Weighted Anderson clusters for a spin-(3/2, ½, ½, 1, ½) Heisenberg strip with five sites and one heptagon per cell

Each cell n ∈ ℤ has spins aₙ, bₙ, cₙ, dₙ and fₙ of lengths 3/2, ½, ½, 1 and ½ (ħ = 1), and

H = Σₙ [aₙ·bₙ + aₙ·cₙ + fₙ·aₙ₊₁ + bₙ·dₙ + dₙ·bₙ₊₁ + cₙ·fₙ].

Bound the ground-state energy per cell, e, by sharing each coupling among its copies in a finite cluster, equally and then optimally.

Gaps come from the printed, rounded bounds.

If the translates of K add up to H, then e is at least K's lowest level. All bounds are verified and rounded outwards. On the consecutive sites b₁, c₁, d₁, f₁, a₂, b₂, c₂, d₂ (written b₁…d₂), equal shares give

K = a₂·b₂ + a₂·c₂ + f₁·a₂ + (1/2) (b₁·d₁ + b₂·d₂) + d₁·b₂ + c₁·f₁.

The lowest sectors of K begin at −4.613 for total spin 0 (24 multiplets), −4.780 for 1 (59), −4.9972 for 2 (65) and −4.341 for 3 (47). So e ≥ −4.998.

The lowest multiplet has ⟨b₁·d₁⟩ = −0.95 and ⟨b₂·d₂⟩ = −0.47. To first order, moving part of a positive coupling to a copy with a higher mean raises the level. Optimizing and rounding gives

K = a₂·b₂ + a₂·c₂ + f₁·a₂ + b₂·d₂ + d₁·b₂ + c₁·f₁.

The lowest sectors of K begin at −4.055 for total spin 0, −4.520 for 1, −4.850 for 2 and −4.850 for 3. So e ≥ −4.850. These shares leave b₁ out altogether.

Matrix-product states of bond dimension χ give e ≤ −4.091 (χ = 2), −4.534 (χ = 4), −4.563 (χ = 8) and −4.566 (χ = 16 to 48). For 9 of the 18 clusters tried, picked by their results, the table has the lower bound with equal shares, that level's total spin, and the bound with optimized shares. A gap is the distance to −4.566 as a fraction of |e| ≈ 4.566.

cluster | spins | states | equal shares | total spin | gap | optimized | gap | time
c₁…d₂ | 7 | 576 | −4.850 | 5/2 | 6.2% | −4.850 | 6.2% | 0.02 s
c₁…f₂ | 8 | 1152 | −4.781 | 3 | 4.7% | −4.781 | 4.7% | 0.02 s
b₁…f₂ | 9 | 2304 | −4.926 | 5/2 | 7.9% | −4.781 | 4.7% | 0.1 s
f₁…c₃ | 9 | 3072 | −4.962 | 1 | 8.7% | −4.919 | 7.7% | 0.07 s
a₁…d₂ | 9 | 4608 | −4.770 | 5/2 | 4.5% | −4.673 | 2.3% | 0.1 s
c₁…a₃ | 9 | 4608 | −4.818 | 3/2 | 5.5% | −4.771 | 4.5% | 0.1 s
d₁…b₃ | 9 | 4608 | −4.770 | 5/2 | 4.5% | −4.673 | 2.3% | 0.1 s
a₁…f₂ | 10 | 9216 | −4.849 | 3 | 6.2% | −4.671 | 2.3% | 0.3 s
c₁…c₃ | 11 | 18432 | −4.830 | 5/2 | 5.8% | −4.670 | 2.3% | 1 s

So −4.670 ≤ e ≤ −4.566. The lower bound comes from the row c₁…c₃, whose shares are listed below. The cluster f₁…c₃, which cuts d₁·b₂, c₁·f₁ on the left and b₃·d₃, c₃·f₃ on the right, leaves an optimized gap of 0.353, which is 3.3 times the 0.107 of a₁…d₂, which cuts f₀·a₁, d₀·b₁ on the left and d₂·b₃, c₂·f₂ on the right. On b₁…f₂ optimizing gains 0.145. With the rest kept equal, reweighting bₙ·dₙ alone recovers over 99.9% of the unrounded gain; cₙ·fₙ alone, under 0.1%.

On c₁…c₃, the rounded shares below, listed from left to right, prove e ≥ −4.670. At the optimum, some state of the lowest level gives all copies of a term one mean. The means are uncertified.

term | copies' means at equal shares | new shares | common mean at the optimum | trial state
aₙ·bₙ | −0.71, −1.04 | 0.85, 0.15 | −0.857 | −0.852
aₙ·cₙ | −1.21, −1.24 | 0.98, 0.02 | −1.187 | −1.213
fₙ·aₙ₊₁ | −1.07, −1.22 | 0.44, 0.56 | −1.185 | −1.213
bₙ·dₙ | −0.80 | 1 | −0.675 | −0.599
dₙ·bₙ₊₁ | −0.54, −0.55 | 0.76, 0.24 | −0.595 | −0.599
cₙ·fₙ | −0.40, −0.08 | 0.07, 0.93 | −0.171 | −0.091

With coupling J on cₙ·fₙ, the cluster b₁…d₂ has these rounded best shares. The upper bounds use χ ≤ 16.

J | equal-share bound | shares of bₙ·dₙ | e ≥ | e ≤
0.25 | −4.784 | 0, 1 | −4.627 | −4.547
0.5 | −4.836 | 0, 1 | −4.683 | −4.544
1.5 | −5.226 | 0, 1 | −5.081 | −4.637
2 | −5.501 | 0, 1 | −5.356 | −4.761